Sum-rule bounds on the polarizability of TeO₂

TeO₂ lies in the yz plane, with z pointing from Te along the bisector of its two equal bonds. It has Te–O = 1.83 Å and ∠OTeO = 112°. Ĥ is the Coulomb Hamiltonian of 8 electrons (32 more are frozen) in 8 orbitals: 3b₁² 6b₂² 9a₁² 2a₂² of Hartree–Fock (RHF) in def2-TZVPD (whose core potential replaces a further 28 electrons, not counted in the labels), and the 4 virtual combinations spanning their coupled response to an electric field along z. Its rounded integrals define a finite-basis problem, not the continuum one. Energies are in Eh, with totals counted from E(RHF) = −416.661 Eh. The Fock levels are 3b₁ −0.525, 6b₂ −0.481, 9a₁ −0.449, 2a₂ −0.444, v₁ −0.005, v₂ 0.135, v₃ 0.414 and v₄ 0.576. Percentages are uncertified weights of vectors in excitations i → a of the RHF determinant (only the largest are listed).

ψ is the lowest of 468 ¹A₁ states (in C₂v). An excited state n, at ω above it, has strength s = |⟨n|Z|ψ⟩|², where Z sums the electrons' coordinates. Bound α_zz = 2Σs/ω in atomic units, from the sums m_k = Σsωᵏ, which are expectation values in ψ, and a sharp floor under ω. Bounds are rounded outwards. Widths are taken from the printed bounds; other table entries, intermediate steps and diagnostics use unrounded values.

Z takes ψ into 467 excited ¹A₁ states, as 39% 9a₁ → v₂, 32% 3b₁ → v₁ and 13% 2a₂ → v₃. The lowest (78% 3b₁ → v₁) has ω ≥ Δ = 0.291. Both ψ and Δ come from an untimed diagonalization, and are then verified. The sums are m₀ = 5.97223, m₁ = 2.82364, m₂ = 1.53429 and m₃ = 0.968071. Putting every ω at Δ gives Unsöld's α_zz ≤ 2m₀/Δ = 11.944/0.291 ≈ 41.1. The mean is a₁ = m₁/m₀ = 0.47280, so by convexity α_zz ≥ 11.944/0.47280 ≈ 25.2. With the variance b₁² = m₂/m₀ − a₁² ≈ 0.03337, the worst case is a 2×2 matrix with elements a₁, b₁ and a* that has one level at Δ. That needs a* = 0.291 + 0.03337/(0.47280 − 0.291) ≈ 0.4746, so α_zz ≤ 11.944/(0.47280 − 0.03337/0.4746) ≈ 29.7. From m₃ the true element is a₂ ≈ 0.7449, and 11.944/(0.47280 − 0.03337/0.7449) ≈ 27.90 is a lower bound again. In general the sums through m_2k fix k Lanczos steps, and α_zz = 2m₀/(a₁ − b₁²/(a₂ − b₂²/…)). As the derivatives of 1/ω alternate in sign, this is too low when cut off after a_k (Gauss), and too high when closed by the a* that puts a pole at Δ (Radau):
k | a_k | b_k | a* | α_zz ≥ | ≤ | width/middle
1 | 0.4728 | 0.1827 | 0.4746 | 25.2 | 29.7 | 16%
2 | 0.7449 | 0.2590 | 0.5392 | 27.90 | 28.51 | 2.2%
3 | 1.255 | 0.5400 | 0.6984 | 28.13 | 28.27 | 0.50%
4 | 1.311 | 0.6811 | 1.049 | 28.189 | 28.229 | 0.14%
5 | 1.645 | 0.8370 | 1.465 | 28.209 | 28.223 | 0.050%
6 | 2.353 | 1.051 | 1.535 | 28.2158 | 28.2203 | 0.016%

The 6 steps take 0.9 ms. At k = 2, Gauss puts the rounded strengths 4.770 at 0.381 and 1.202 at 0.837, and Radau 1.946 at 0.291, 3.486 at 0.497 and 0.541 at 0.968. The uncertified spectrum's main lines are 0.720 at 0.292 (78% 3b₁ → v₁), 3.31 at 0.380 (86% 9a₁ → v₂) and 0.595 at 0.613 (89% 2a₂ → v₃). Radau's pole at Δ gives 47% of its bound, and the real level 17% of α_zz. The upper side has 48% of the unrounded slack. The oscillator strengths sum to 2m₁ = 5.65, against 8 active electrons.

For comparison, coupled Hartree–Fock with all explicit electrons and all of def2-TZVPD gives α_zz = 37.5 (uncertified). At a frequency ν < 0.291, 2/ω becomes 1/(ω − ν) + 1/(ω + ν). At k = 6, the ν² coefficient of α_zz lies in [193.76, 194.59], and α_zz(ν) in:
ν | k = 1 | k = 2 | k = 6
0.087 | [26.1, 31.9] | [29.31, 30.28] | [29.776, 29.791]
0.17 | [29.0, 41.1] | [34.2, 37.4] | [35.52, 35.65]
0.26 | [36.2, 113.0] | [50.0, 86.8] | [58.8, 65.0]

Changing ∠OTeO from 112°, with new orbitals:
∠OTeO | Δ | m₀ | a₁ | b₁ | α_zz at k = 1 | at k = 6
90° | 0.245 | 6.696 | 0.4365 | 0.174 | [30.6, 37.1] | [34.9243, 34.9342]
120° | 0.312 | 5.724 | 0.4798 | 0.175 | [23.8, 27.4] | [26.3334, 26.3352]

So α_zz falls at each step from 90° to 120°.